A one-dimensional cluster A₂BC with contact forces

The real line holds two bosons A of mass 3, one particle B of mass 1 and one particle C of mass 1. H = Σpᵢ²/2mᵢ + Σgᵢⱼδ(xᵢ − xⱼ) over six pairs (ħ = 1), where g(AA) = 1, g(AB) = −1, g(AC) = −2 and g(BC) = 1. Is A₂BC stable, and where is the bottom E of its spectrum?

Decimal bounds are rounded outwards (lower ones down, upper ones up). Percentages come from the printed bounds.

A pair of reduced mass μ has the cusp exp(−κ|x|), with κ = −μg: κ(AA) = −1 × 3/2 = −3/2, κ(AB) = 1 × 3/4 = 3/4, κ(AC) = 2 × 3/4 = 3/2 and κ(BC) = −1 × 1/2 = −1/2. So AB is bound at −½ × 3/4 × 1 = −3/8 and AC is bound at −½ × 3/2 × 2 = −3/2.

Hall–Post: the internal kinetic energy is the sum of the pairs' relative ones with weights (mᵢ + mⱼ)/8, and each weight divides that pair's energy. Dropping the AA and BC repulsion leaves E ≥ −2 × (3/8)/(1/2) − 2 × (3/2)/(1/2) = −15/2 = −7.5000.

Barta: E is at least the least Hψ/ψ of any positive ψ. The product ψ of the six cusps cancels every δ, and decays in each gap at the rate a = Σκ of the pairs spanning it. With vᵢ = −∂ᵢ ln ψ/mᵢ, the six orderings up to reflection have
ordering | a | v | Hψ/ψ = −Σ½mv² | probability
AABC | 3/4, 9/2, 5/2 | −1/4, −5/4, 2, 5/2 | −3/32 − 75/32 − 2 − 25/8 = −121/16 | 1/140
AACB | 3/4, 9/2, 1 | −1/4, −5/4, 7/2, 1 | −3/32 − 75/32 − 49/8 − 1/2 = −145/16 | 1/56
ABAC | 3/4, 1/4, 5/2 | −1/4, 1/2, −3/4, 5/2 | −3/32 − 1/8 − 27/32 − 25/8 = −67/16 | 9/70
ABCA | 3/4, 1/4, 3/4 | −1/4, 1/2, −1/2, 1/4 | −3/32 − 1/8 − 1/8 − 3/32 = −7/16 | 3/7
ACAB | 3/4, 1/4, 1 | −1/4, 1/2, −1/4, 1 | −3/32 − 1/8 − 3/32 − 1/2 = −13/16 | 9/28
BAAC | 1, 1/4, 5/2 | −1, 1/4, −3/4, 5/2 | −1/2 − 3/32 − 27/32 − 25/8 = −73/16 | 27/280
The least value, in AACB, proves E ≥ −145/16 = −9.0625. The probabilities go as 1/Πa, and averaging gives E ≤ −23/14 ≤ −1.6428.

The v need not be a gradient. Squaring ∂ᵢ + mᵢvᵢ proves E ≥ −max Σ½mv² whenever the separation speeds of two neighbours, before and after their exchange, add up to at least −2g: −2 for AA, 2 for AB, 4 for AC and −2 for BC. The optimum rounds to this, with v reversed and negated in mirror images.
ordering | v | Σ½mv²
AABC | 0, −0.98, 1.52, 1.44 | 3.6326
AACB | 0, −0.85, 2.23, 0.31 | 3.61825
ABAC | −0.73, 0.34, −0.16, 2.34 | 3.63335
ABCA | −1.08, 0.54, −0.46, 1.04 | 3.6236
ACAB | −1.15, −0.12, 0.8, 1.18 | 3.64715
BAAC | −0.7, 0.23, −0.74, 2.23 | 3.6322
In BAAC, for instance, BA has 0.93 + 1.07 = 2 with ABAC, AA has 2 × (−0.97) = −1.94 and AC has 2.97 + 1.03 = 4 with BACA. Hence E ≥ −3.64715.

For an upper bound, let the rate in a gap depend freely on the two groups that it separates: a = 1.9 for A–ABC, 1 for B–A₂C, 2.3 for C–A₂B, 3.8 for A₂–BC and 1.6 for AB–AC.
ordering | probability, rounded to sum to 1 | v | Σ½mv² | contacts Σga
AABC | 0.0540 | −19/30, −19/30, 1.5, 2.3 | 4.973 | 1.9 − 3.8 + 2.3 = 0.4
AACB | 0.1241 | −19/30, −19/30, 2.8, 1 | 5.623 | 1.9 − 7.6 + 1 = −4.7
ABAC | 0.1282 | −19/30, 0.3, −7/30, 2.3 | 3.373 | −1.9 − 1.6 − 4.6 = −8.1
ABCA | 0.1552 | −19/30, 0.3, −0.3, 19/30 | 1.293 | −1.9 + 1.6 − 3.8 = −4.1
ACAB | 0.2949 | −19/30, 0.3, 0.2, 1 | 1.207 | −3.8 − 3.2 − 1 = −8
BAAC | 0.2436 | −1, −0.2, −7/30, 2.3 | 3.287 | −1 + 1.6 − 4.6 = −4
The unrounded entries give E ≤ −2.8137, and sums of 3, 8 and 24 such functions, with identical particles told apart and then symmetrized, give −2.9069, −2.9718 and −3.0041 (1.3 s).

Against E ≤ −3.0041, relative gaps are 150% for Hall–Post, 202% for Barta and 21% for the unrounded v, whose bound is −3.6308 (20 ms). Dropping the AA repulsion lowers that to −4.119. Dropping the BC repulsion lowers that to −4.179.

The same bound on the fragments gives thresholds of at least −3.2750 for B + A₂C, −15/8 for AB + AC, at least −1.5787 for A + ABC, at least −0.8188 for C + A₂B and 0 for A₂ + BC. The upper bound is not below the value for B + A₂C, so stability is left open.